Kerr modes with frequency doubling on an infinite chain with third-neighbour bonds

The a are boson annihilation operators, with no limit on the numbers n = a†a. H is the sum of h over all shifts of the site numbers. Enclose the ground-state energy per site, e₀, for
  (a) h = 2a₁†a₁ + 3a₁†²a₁² − (6a₂†²a₁ + 2a₄†²a₁ + h.c.)
  (b) h = 4a₁†a₁ + 2a₁†²a₁² − (3a₂†²a₁ + 2a₄†²a₁ + h.c.)
  (c) h = a₁†a₁ + 3a₁†²a₁² − (6a₂†²a₁ + a₄†²a₁ + h.c.)
  (d) h = −2a₁†a₁ + 3a₁†²a₁² − (2a₂†²a₁ + 2a₄†²a₁ + h.c.)

(a) With |A|² = A†A, put each term that changes the n's into a square:
  (3/2)|4a₁ − a₂²|² = 24a₁†a₁ + (3/2)a₂†²a₂² − (6a₂†²a₁ + h.c.)
  (1/2)|4a₁ − a₄²|² = 8a₁†a₁ + (1/2)a₄†²a₄² − (2a₄†²a₁ + h.c.)
Since a†²a² = n(n − 1), what is left, up to shifts, is a function of each whole number n:
  n₁(n₁ − 1) − 30n₁ ≥ −240, at n₁ = 15
The squares are nonnegative, so adding all this gives e₀ ≥ −240.

For an upper bound, take coherent states with α = (4) in every cell, which replace each a and a† by its α. Then ⟨h⟩ = 2·16 + 3·256 − 12·64 − 4·64 = −224.

Hence −240 ≤ e₀ ≤ −224, a gap of 7.1% of the trial energy's depth below the vacuum (at 0).

(b) Take
  |3a₁ − a₂²|² = 9a₁†a₁ + a₂†²a₂² − (3a₂†²a₁ + h.c.)
  (1/2)|4a₁ − a₄²|² = 8a₁†a₁ + (1/2)a₄†²a₄² − (2a₄†²a₁ + h.c.)
What is left, up to shifts, is
  (1/2)n₁(n₁ − 1) − 13n₁ ≥ −91, at n₁ = 13
So e₀ ≥ −91.

For an upper bound, take coherent states with α = (3.5) in every cell. Then ⟨h⟩ = 4·12.25 + 2·150.0625 − 6·42.875 − 4·42.875 = −79.625.

Hence −91 ≤ e₀ ≤ −79.625, a gap of 14% of the trial energy's depth below the vacuum (at 0).

(c) Take
  2|3a₁ − a₂²|² = 18a₁†a₁ + 2a₂†²a₂² − (6a₂†²a₁ + h.c.)
  (1/4)|4a₁ − a₄²|² = 4a₁†a₁ + (1/4)a₄†²a₄² − (a₄†²a₁ + h.c.)
What is left, up to shifts, is
  (3/4)n₁(n₁ − 1) − 21n₁ ≥ −315/2, at n₁ = 14
So e₀ ≥ −315/2 = −157.5.

For an upper bound, take coherent states with α = (3.5) in every cell. Then ⟨h⟩ = 12.25 + 3·150.0625 − 12·42.875 − 2·42.875 = −137.8125.

Hence −157.5 ≤ e₀ ≤ −137.8125, a gap of 14% of the trial energy's depth below the vacuum (at 0).

(d) Take
  |2a₁ − a₂²|² = 4a₁†a₁ + a₂†²a₂² − (2a₂†²a₁ + h.c.)
  |2a₁ − a₄²|² = 4a₁†a₁ + a₄†²a₄² − (2a₄†²a₁ + h.c.)
What is left, up to shifts, is
  n₁(n₁ − 1) − 10n₁ ≥ −30, at n₁ = 5
So e₀ ≥ −30.

For an upper bound, take coherent states with α = (2.2) in every cell. Then ⟨h⟩ = −2·4.84 + 3·23.4256 − 4·10.648 − 4·10.648 = −24.5872.

Hence −30 ≤ e₀ ≤ −24.5872, a gap of 22% of the trial energy's depth below the vacuum (at 0).